A band-filling lower bound for the Hubbard model on the zigzag ladder at n = 5/6

Spin-½ electrons move on an infinite one-dimensional lattice. The bonds are of two types:
  α (first neighbours): j–(j+1), with t = 1
  β (second neighbours): j–(j+2), with t = 0.5
Each site has four bonds.

  H = −Σ_bonds t T_ij + Σ_sites U d_i,

with T_ij = Σ_σ (c†_iσ c_jσ + h.c.), n_i = n_i↑ + n_i↓ and d_i = n_i↑ n_i↓. Here U = 16. There are n = 5/6 electrons per site, and e is the ground-state energy per site. How well does Pauli's principle for the Hubbard operators bound e?

Bounds are rounded outwards (lower ones down, upper ones up). Gaps and percentages come from the printed numbers.

All sites are equivalent, so a ground state averaged over lattice symmetries and spin rotations has ⟨n_iσ⟩ = 5/12. Split c_σ into ξ_σ = c_σ(1 − n_−σ) and η_σ = c_σ n_−σ. Their mean anticommutators are 7/12 and 5/12, with no cross term. On a site Σ_σ η†η = 2d and ξ†η = 0, so for any μ and λ, H − μN is a quadratic form in (ξ, η). Each level ε of the hopping matrix gives it the block [[ε − μ, ε − λ], [ε − λ, ε − μ + 8]]. Since 0 ≤ A†A ≤ {A, A†} for any sum A of these operators, the matching block of occupations lies between 0 and diag(7/12, 5/12). Its least energy f is the sum of the negative eigenvalues of that diagonal matrix times the form's block. They solve E² − τE + D = 0, with τ the product's trace and D its determinant. With both spins,
  e ≥ (5/6)μ + 2 avg f(ε),
where avg is the mean over the levels.

The band is ε = −2 cos k − cos 2k. Let w sum the products of t over the walks of j steps from the origin to each site. By j:
    1: 1 on (−1), (1); 0.5 on (−2), (2). Σw² = 2.5.
    2: 2.5 on (0); 1 on (−3), (−2), (−1), (1), (2), (3); 0.25 on (−4), (4). Σw² = 12.375.
    3: 4.5 on (−1), (1); 3.375 on (−2), (2); 3 on (0); 1.75 on (−3), (3); 1.5 on (−4), (4); 0.75 on (−5), (5); 0.125 on (−6), (6). Σw² = 84.0625.
    4: 12.375 on (0); 9.5 on (−1), (1); 8.5 on (−2), (2); 7.5 on (−3), (3); 4.25 on (−4), (4); 2.5 on (−5), (5); 1.5 on (−6), (6); 0.5 on (−7), (7); 0.0625 on (−8), (8). Σw² = 82467/128.
    5: 29.375 on (−1), (1); 27.5 on (0); 25.3125 on (−2), (2); 18.75 on (−3), (3); 15 on (−4), (4); 9.75 on (−5), (5); 5.15625 on (−6), (6); 2.8125 on (−7), (7); 1.25 on (−8), (8); 0.3125 on (−9), (9); 0.03125 on (−10), (10). Σw² ≈ 5179.0.
The moment M_j = avg ε^j is (−1)^j w at the start, and M_2j = Σw². These and longer walks give M_1 = 0, M_2 = 2.5, M_3 = −3, M_4 = 12.375, M_5 = −27.5, M_6 = 84.0625, M_7 = −223.125 and M_8 = 82467/128. Numbers marked ≈ are rounded from exact fractions, which the later steps use.

A site's |t| add up to 3, so x = ε/3 lies in [−1, 1], and any polynomial p(x) ≤ f there gives a bound. It suffices that p ≤ 0, p ≤ τ and p² − τp + D ≥ 0, which exact root isolation confirms. The mean of x^j is M_j/3^j, shown rounded where it is long.
  μ = 0.8, λ = −1: τ = ε + 38/15, D = (77/72)ε − 1183/720, p = −0.732x² + 1.265x − 0.548, and 2/3 + 2(−0.548 − 0.732 × 5/18) gives e ≥ −0.8360.
  μ = 0.9, λ = −0.5: τ = ε + 73/30, D = (91/72)ε − 581/360, p = −0.404x⁴ − 0.626x³ − 0.675x² + 1.635x − 0.555, and 0.75 + 2(−0.555 − 0.675 × 5/18 − 0.626 × (−1/9) − 0.404 × 11/72) gives e ≥ −0.7194.
  μ = 0.9, λ = −0.4: τ = ε + 73/30, D = 1.3125ε − 917/576, p = −1.117x⁶ − 2.335x⁵ − 1.198x⁴ + 0.138x³ − 0.404x² + 1.587x − 0.548, and 0.75 + 2(−0.548 − 0.404 × 5/18 + 0.138 × (−1/9) − 1.198 × 11/72 − 2.335 × (−55/486) − 1.117 × 0.11531) gives e ≥ −0.6963.
For the last, with each entry rounded from its exact value:
ε | τ | D | roots | f | p
−3 | −0.567 | −5.530 | −2.652, 2.085 | −2.652 | −2.657
−2.25 | 0.183 | −4.545 | −2.042, 2.226 | −2.042 | −2.047
−1.5 | 0.933 | −3.561 | −1.477, 2.411 | −1.477 | −1.479
−0.75 | 1.683 | −2.576 | −0.971, 2.654 | −0.971 | −0.975
0 | 2.433 | −1.592 | −0.536, 2.969 | −0.536 | −0.548
0.75 | 3.183 | −0.608 | −0.181, 3.364 | −0.181 | −0.182
1.5 | 3.933 | 0.377 | 0.098, 3.835 | 0 | −0.004
2.25 | 4.683 | 1.361 | 0.311, 4.372 | 0 | −0.659
3 | 5.433 | 2.345 | 0.473, 4.961 | 0 | −3.877

Upper bounds come from trial states. Uncorrelated sites, filled at random so as to minimize just the on-site terms, have energy 0. A Hartree–Fock state in a tripled cell (local spins up to 0.41, hardly any net spin) gives e ≤ −0.3675. Matrix-product states of bond dimension 16, 40 and 100 give e ≤ −0.5579, −0.5640 and −0.5652. A gap is the distance from a lower bound to −0.5652, relative to the energy 0.5652 gained over the uncorrelated sites.

Higher degrees use longer walks:
highest degree allowed | μ | λ | lower bound | gap | seconds
2 | 0.8 | −1 | −0.8360 | 48% | 0.2
4 | 0.9 | −0.5 | −0.7194 | 27% | 0.2
6 | 0.9 | −0.4 | −0.6963 | 23% | 0.2
8 | 0.94 | −0.42 | −0.6886 | 22% | 0.3
12 | 0.96 | −0.42 | −0.6877 | 22% | 0.4
16 | 0.93 | −0.41 | −0.6872 | 22% | 0.7
24 | 0.91 | −0.41 | −0.6853 | 21% | 0.8

Bounding the two parts of H separately gives −1.3923 for the free band (at degree 24) and 0 for the on-site term, a gap of 146%. The table's last row closes 85% of that. With λ = μ, so that no multiple of ξ†η = 0 is added to H − μ Σ c†c, degree 24 gives −0.8720 in place of −0.6853.

Anderson's bound instead spreads one cell of H − μN over equivalent terms of an operator h on the sites 0 1 2 3 4 5, numbered from 1, and takes its lowest level over all particle numbers. The best weights, at μ = 2.36, round to
  h = −0.3(T_12 + T_56)/2 − 0.45(T_23 + T_45)/2 − 0.25 T_34 − 0.15(T_13 + T_46)/2 − 0.35(T_24 + T_35)/2 + 2.46(d_1 + d_6)/2 + 5.99(d_2 + d_5)/2 + 7.55(d_3 + d_4)/2 − 0.29(n_1 + n_6)/2 − 0.85(n_2 + n_5)/2 − 1.22(n_3 + n_4)/2.
With 0, 1, 2, … electrons the lowest levels are about 0.00, −1.12, −1.92, −2.30, −2.53, −2.594, −2.570, −1.46, −0.37, 2.07, 4.68, 7.86, 11.28. The proved minimum gives e ≥ −2.5936 + 2.36 × 5/6 ≥ −0.6270. A separate certificate, not shown, has less rounded coefficients, and its own minimum over all particle numbers gives −0.6269.
Below, U varies, and new upper bounds are from mean-field states.
U | separate parts | degree 24 | cluster | upper bound
4 | −1.3923 | −0.9970 | −0.9799 | −0.7236
8 | −1.3923 | −0.8305 | −0.7788 | −0.5002
16 | −1.3923 | −0.6853 | −0.6269 | −0.5652
32 | −1.3923 | −0.5877 | −0.5348 | −0.2982
64 | −1.3923 | −0.5320 | −0.4849 | −0.2632
The cluster beats the degree-24 bound in every row.

Result: −0.6269 ≤ e ≤ −0.5652, a gap of 11%. The lower bound comes from the separate certificate for the cluster. The best mean-field energy found, −0.3675, is too high by 0.1977 to 0.2594.